The first gap of a non-separable two-dimensional optical lattice, without searching the zone

An atom in the infinite continuum has H = −(∂x² + ∂y²) + V, of period 2π in each coordinate, with

V = −0.5 C₁ − 0.6 C₂ − 0.5 C₃ + 0.6 C₄ + 0.4 C₅
C₁ = cos x
C₂ = cos y
C₃ = cos x cos y
C₄ = cos 2x cos y
C₅ = cos x cos 2y

All quantities are dimensionless, and Eₙ(k) is the nth Bloch level. Bound Δ = min E₂(k) − max E₁(k).

Bounds are rounded outwards (lower ones down, upper ones up). Percentages and bounds on Δ come from the printed numbers.

First compare with separable potentials. For factors in [−1, 1], a product falls short of 1 by at most the sum of their shortfalls, and is at most the mean of their squares. Both bounds are exact at the origin:

−1 + cos x + cos y ≤ C₃ ≤ 1/2 + (1/4) cos 2x + (1/4) cos 2y
−1 + cos 2x + cos y ≤ C₄ ≤ 1/2 + (1/4) cos 4x + (1/4) cos 2y
−1 + cos x + cos 2y ≤ C₅ ≤ 1/2 + (1/4) cos 2x + (1/4) cos 4y
V ≥ V₋ = −1.25 − 0.1 cos x + 0.475 cos 2x + 0.275 cos 2y
V ≤ V₊ = 1 − cos x + 0.1 cos 2x + 0.15 cos 4x − 1.1 cos y + 0.15 cos 2y + 0.1 cos 4y

Their bands are sums of one-dimensional bands, whose edges are periodic or antiperiodic levels. Leaving out the constants:

axis | V₋: band 1 starts above | V₋: band 2 starts above | V₊: band 1 ends below
x | −0.032 | 0.249 | −0.329
y | −0.010 | 0.237 | −0.386

So E₁ ≤ 1 − 0.329 − 0.386 = 0.285 and, exciting along y, E₂ ≥ −1.25 − 0.032 + 0.237 = −1.045. These bounds overlap, so they don't decide whether there is a gap.

Next put walls at x, y = ±π. Every Bloch state is allowed by free (Neumann) walls, and every state within hard (Dirichlet) walls obeys any Bloch condition. So at all k, E₂ is at least the second free level N₂, and E₁ at most the first hard level D₁. The box's states separate by parity. Term by term V ≥ −(0.5×1 + 0.6×1 + 0.5×1 + 0.6×1 + 0.4×1) = −2.6, and subdividing the cell proves V ≥ v = −1.28.

The factor cosⁿ(x/2) vanishes on the walls, and has ⟨−∂x²⟩ = n²/(8n − 4) and ⟨cos hx⟩ = n!²/[(n − h)!(n + h)!]. The product with n = 1 and 2 has kinetic energy 1/4 + 1/3, and ⟨C₁⟩ = 1/2, ⟨C₂⟩ = 2/3, ⟨C₃⟩ = 1/3, ⟨C₄⟩ = 0 and ⟨C₅⟩ = 1/12. So D₁ ≤ −0.200.

N₂ is the least of the second all-even free level and the other parities' lowest ones. To see how one is bounded, take the lowest that is odd only in x.

function | kinetic energy t | mean square
f₁ = sin(x/2) | 0.25 | 1/2
f₂ = sin(x/2) cos y | 1.25 | 1/4
f₃ = sin(3x/2) | 2.25 | 1/2
f₄ = sin(3x/2) cos y | 3.25 | 1/4
f₅ = sin(x/2) cos 2y | 4.25 | 1/4
f₆ = sin(5x/2) | 6.25 | 1/2
f₇ = sin(3x/2) cos 2y | 6.25 | 1/4
f₈ = sin(5x/2) cos y | 7.25 | 1/4
f₉ = sin(x/2) cos 3y | 9.25 | 1/4
f₁₀ = sin(5x/2) cos 2y | 10.25 | 1/4
f₁₁ = sin(3x/2) cos 3y | 11.25 | 1/4

C₁f₁ = −(1/2) f₁ + (1/2) f₃
C₂f₁ = f₂
C₃f₁ = −(1/2) f₂ + (1/2) f₄
C₄f₁ = −(1/2) f₄ + (1/2) f₈
C₅f₁ = −(1/2) f₅ + (1/2) f₇
Vf₁ = 0.25 f₁ − 0.35 f₂ − 0.25 f₃ − 0.55 f₄ − 0.2 f₅ + 0.2 f₇ + 0.3 f₈
C₁f₂ = −(1/2) f₂ + (1/2) f₄
C₂f₂ = (1/2) f₁ + (1/2) f₅
C₃f₂ = −(1/4) f₁ + (1/4) f₃ − (1/4) f₅ + (1/4) f₇
C₄f₂ = −(1/4) f₃ + (1/4) f₆ − (1/4) f₇ + (1/4) f₁₀
C₅f₂ = −(1/4) f₂ + (1/4) f₄ − (1/4) f₉ + (1/4) f₁₁
Vf₂ = −0.175 f₁ + 0.15 f₂ − 0.275 f₃ − 0.15 f₄ − 0.175 f₅ + 0.15 f₆ − 0.275 f₇ − 0.1 f₉ + 0.15 f₁₀ + 0.1 f₁₁

Orthogonal to f₁ and f₂, H ≥ t + v ≥ 2.25 − 1.28 = 0.97. So E = 0.15 is a lower bound if the Schur complement of H − E on f₁ and f₂ is nonnegative. Each other function lowers that by at most the product of its couplings over t + v − E, which leaves 1/2 × [[a, b], [b, c]], with
a = 0.35 − 0.0625/0.82 − 0.15125/1.82 − 0.02/2.82 − 0.02/4.82 − 0.045/5.82 ≥ 0.171
c = 0.625 − 0.075625/0.82 − 0.01125/1.82 − 0.0153125/2.82 − 0.0603125/4.82 − 0.005/7.82 − 0.01125/8.82 − 0.005/9.82 ≥ 0.506
|b| = |−0.175 − 0.06875/0.82 − 0.04125/1.82 − 0.0175/2.82 + 0.0275/4.82| ≤ 0.283
As a > 0 and ac ≥ b², this level is at least 0.15. That is above the −1.045 from V₋.

In large bases of sines and cosines, Ritz's method and a Schur complement, with V ≥ −1.28 on the omitted functions, give:

walls | first function | its energy | lowest level | second level
free | 1 | 0 | [−0.360, −0.359] | [0.976, 0.977]
free | sin(y/2) | 0.55 | [0.367, 0.368] | –
free | sin(x/2) | 0.5 | [0.27709, 0.27710] | –
free | sin(x/2) sin(y/2) | 0.925 | [0.870, 0.871] | –
hard | cos(x/2) cos(y/2) | −0.175 | [−0.24403, −0.24402] | –

So N₂ ≥ 0.27709, from the sin(x/2) level, D₁ ≤ −0.24402, and Δ ≥ 0.52111. Conversely, E₂ ≤ 0.27710 at k = (1/2, 0) and E₁ ≥ −0.24403 at (1/2, 1/2), so Δ ≤ 0.52113. Reflected in the walls, a box's states are Bloch states, and here the walls lose nothing within the precision. Smaller bases, with at least one function for each level, fall short of that upper bound on Δ as follows.

kinetic energy up to | free functions | N₂ ≥ | D₁ ≤ | Δ ≥ | relative shortfall | time
1 | 6 | −0.16 | −0.17 | 0.01 | 98% | 26 ms
2.5 | 13 | 0.217 | −0.235 | 0.452 | 13% | 38 ms
5 | 22 | 0.2764 | −0.2363 | 0.5127 | 1.6% | 29 ms
10 | 39 | 0.27702 | −0.24384 | 0.52086 | 0.052% | 51 ms
20 | 71 | 0.27709 | −0.24402 | 0.52111 | 0.0038% | 0.1 s

Moving one pair of walls to 0 and 2π gives N₂ ≥ −0.293 and D₁ ≤ 0.354 for x; N₂ ≥ −0.306 and D₁ ≤ 0.468 for y. Each of these fails to separate the bands.